Casimir inequalities for a spin-½ Heisenberg strip with four sites, one pentagon and one hexagon per cell

Each cell n ∈ ℤ has spins aₙ, bₙ, cₙ and dₙ of length ½ (ħ = 1), and

H = Σₙ [2 (aₙ·bₙ + aₙ·dₙ + bₙ·bₙ₊₁ + cₙ·aₙ₊₁) + cₙ·cₙ₊₁ + 4 dₙ·cₙ₊₁].

Bound the ground-state energy per cell, e, in exact rationals by adding angular momenta.

Bounds and percentage ranges are rounded outwards (lower ends down, upper ends up). The gap and percentages come from the printed bounds.

Averaged over n, let x = ⟨aₙ·bₙ⟩, y = ⟨aₙ·dₙ⟩, z = ⟨bₙ·bₙ₊₁⟩, u = ⟨cₙ·aₙ₊₁⟩, v = ⟨cₙ·cₙ₊₁⟩ and w = ⟨dₙ·cₙ₊₁⟩, so that e = 2x + 2y + 2z + 2u + v + 4w. A block here is two groups of spins, with one coupling inside each and one between them. The pairs in a group of total length A add up to [A(A + 1) − Σs(s + 1)]/2, and groups of lengths A ≥ B have a scalar product in [−B(A + 1), AB]. A block's lowest level is a linear inequality on the means, and a linear program combines these.

Single bonds give x ≥ −3/4, y ≥ −3/4, z ≥ −3/4, u ≥ −3/4, v ≥ −3/4 and w ≥ −3/4, so e ≥ −3/2 − 3/2 − 3/2 − 3/2 − 3/4 − 3 = −39/4 = −9.75.

Blocks of three spins:
- a₁·(b₁ + d₁) ≥ −½×(1 + 1), so x + y ≥ −1 (the last optimum had −3/2).
- b₂·(b₁ + a₂) ≥ −½×(1 + 1), so x + z ≥ −1 (was −3/2).
- d₁·(a₁ + c₂) ≥ −½×(1 + 1), so y + w ≥ −1 (was −3/2).
- b₂·(b₁ + b₃) ≥ −½×(1 + 1), so z ≥ −1/2 (was −3/4).
- c₂·(d₁ + a₃) ≥ −½×(1 + 1), so u + w ≥ −1 (was −3/2).
- c₂·(c₁ + d₁) ≥ −½×(1 + 1), so v + w ≥ −1 (was −3/2).
Then e = (x + y) + (x + z) + (y + w) + z + 2(u + w) + (v + w) ≥ −1 − 1 − 1 − 1/2 − 2 − 1 = −13/2 = −6.5. An optimal point is x = −1/2, y = −1/2, z = −1/2, u = −1/2, v = −1/2, w = −1/2.

Blocks of four spins:
- a₂·(c₁ + b₂ + d₂) ≥ −½×(3/2 + 1), so x + y + u ≥ −5/4 (was −3/2).
- b₂·(b₁ + a₂ + b₃) ≥ −½×(3/2 + 1), so x + 2z ≥ −5/4 (was −3/2).
Then e = (1/2)(x + y + u) + (x + z) + (1/2)(x + 2z) + (3/2)(y + w) + (3/2)(u + w) + (v + w) ≥ −5/8 − 1 − 5/8 − 3/2 − 3/2 − 1 = −25/4 = −6.25. An optimal point is x = −3/4, y = −1/4, z = −1/4, u = −1/4, v = −1/4, w = −3/4. Such blocks of five or six gain nothing in x, y, z, u, v and w alone.

All two-group blocks of up to six among nine consecutive spins (ordered a₁, b₁, c₁, d₁, a₂, …), with 32 unknowns, give e ≥ −5.8465 from 30 inequalities, a separate certificate that is not printed.

From above, take products of blocks in which two groups at full length are coupled to their least total spin. The projection theorem gives the moments, and a bond between blocks has their product. Periods of 1 and 2 cells were searched.
- Single spins, repeated every two cells: point a₁, c₁, d₁, b₂ up and b₁, a₂, c₂, d₂ down. Then x = −1/4, y = 1/4, z = −1/4, u = −1/4, v = −1/4 and w = −1/4, so e ≤ −9/4 = −2.25.
- Pairs, repeated every cell: couple a₁ with b₁ to a singlet, so that ⟨a₁·b₁⟩ = −3/4; likewise d₁ with c₂. Then x = −3/4, y = 0, z = 0, u = 0, v = 0 and w = −3/4, so e ≤ −9/2 = −4.5.
- Up to five spins: nothing lower was found.

Numerically, locally translation-invariant density matrices on 11 spins certify e ≥ −5.134 (1 s for the best cluster tried), and a matrix-product state of bond dimension 32 certifies e ≤ −5.032 (1 s). The gap between the rational bounds −5.8465 (from all two-group blocks) and −9/2 is 1.35, about 27% of |e| ≈ 5.032. By the numerical bounds, the rational lower bound's own error is 52 to 61% of that gap.

The matrix-product state has x = −0.589, y = −0.166, z = −0.213, u = −0.153, v = −0.063 and w = −0.682 (uncertified). Its excess over −25/4 is the sum of each inequality's slack times its multiplier:

inequality | slack | multiplier | product
x + y + u ≥ −5/4 | 0.342 | 1/2 | 0.171
x + z ≥ −1 | 0.198 | 1 | 0.198
x + 2z ≥ −5/4 | 0.235 | 1/2 | 0.118
y + w ≥ −1 | 0.152 | 3/2 | 0.228
u + w ≥ −1 | 0.165 | 3/2 | 0.248
v + w ≥ −1 | 0.255 | 1 | 0.255

These products, from the rounded means, add up to 1.218.

With coupling J on the w bonds, e = 2x + 2y + 2z + 2u + v + Jw. Keep to coupled pairs. Other blocks then matter too:
- c₂·(c₁ + c₃) ≥ −½×(1 + 1), so v ≥ −1/2.
- c₂·(c₁ + d₁ + c₃) ≥ −½×(3/2 + 1), so 2v + w ≥ −5/4.
- c₂·(c₁ + d₁ + a₃ + c₃) ≥ −½×(2 + 1), so u + 2v + w ≥ −3/2.

J | optimal x, y, z, u, v, w | e ≥
0 to 1 | −1/4, −3/4, −1/2, −1/4, −1/2, −1/4 | −4 − (1/4)J
1 to 2 | −1/4, −1/2, −1/2, −1/2, −1/4, −1/2 | −15/4 − (1/2)J
2 to 8 | −3/4, −1/4, −1/4, −1/4, −1/4, −3/4 | −13/4 − (3/4)J